Two spin-½ fermions in a quartic double well, in one dimension

Two spin-½ fermions (ħ = m = 1) move in the continuum on the whole line, in the potential v(x) = 0.1x⁴ − 0.8x² + 0.5x. They have the Rydberg-dressed repulsion w(r) = 0.5/[1 + (r/2)⁶]. E is the lowest singlet, and E′ the lowest triplet.

Bounds, including those on orbital energies, are rounded outwards (lower ones down, upper ones up). Tabulated gaps come from the printed numbers.

Cutting the line at ±5 with Neumann conditions can only lower E, and v ≥ 40.000 outside. With one or two particles out there, their repulsion dropped and the rest bounded as below, the energy is at least −1.702 + 40.000 = 38.298 or 2 × 40.000 = 80.000. So a lower bound for |x| < 5 holds on the whole line, up to 38.298.

Inside the cuts, orbitals 1 to 3 have energies of at least −1.702, −0.194, 0.108. Dropping w gives E ≥ −2 × 1.702 = −3.404.

A preliminary trial state gives E ≤ −2.91. Bazley's inequality w ≥ P[P(w + c)⁻¹P]⁻¹P − c holds for any projection P and shift c > 0. If P keeps the orbital products with energy under the cutoff −2.91 + c, all others stay at or above −2.91, and a finite matrix gives the bound. For the orbitals (1,1) alone, ⟨w⟩ ≈ 0.486 would become 1/0.6737 − 1 ≈ 0.484 at c = 1. The cutoff −1.91 keeps one singlet and gives −2.920. The final trial state's main configurations in the first eight orbitals have these uncertified weights.
orbitals | energy | in that matrix's lowest state | in the final trial state
(1,1) | −2 × 1.702 = −3.404 | 1.0000 | 0.9996
all others | – | under 0.0005 | 0.0004

Rayleigh–Ritz with walls at ±5 gives upper bounds, and gaps are relative to w's effect, 0.485.
c | cutoff | Neumann states | lower | upper | gap | time
1 | −1.91 | 1 | −2.9197 | −2.9179 | 0.37% | 20 ms
3 | 0.09 | 6 | −2.91882 | −2.91860 | 0.045% | 20 ms
7 | 4.09 | 22 | −2.918747 | −2.918714 | 0.0068% | 20 ms
15 | 12.09 | 58 | −2.9187407 | −2.9187360 | 0.00097% | 30 ms
So −2.9187407 ≤ E ≤ −2.9187360. Even without w, the enclosures of the orbital energies would leave a gap of 3.8×10⁻⁶. The trial state has ⟨w⟩ ≈ 0.484 and largest natural occupations 2.000, under 0.001, under 0.001, under 0.001.

The same method encloses the other state.
state | bound without w (inside the cuts) | main orbitals and weight | lower | upper | minus E
lowest triplet | −1.896 | (1,2), 72% | −1.6929332 | −1.6929284 | [1.2258028, 1.2258123]

Other repulsions give:
w | E | E′ − E
0.05/[1 + (r/2)⁶] | [−3.35536, −3.35534] | [1.48942, 1.48945]
0.125/[1 + (r/2)⁶] | [−3.28249, −3.28248] | [1.45679, 1.45682]
0.25/[1 + (r/2)⁶] | [−3.16113, −3.16112] | [1.39178, 1.39181]
0.75/[1 + (r/2)⁶] | [−2.67689, −2.67687] | [1.03111, 1.03114]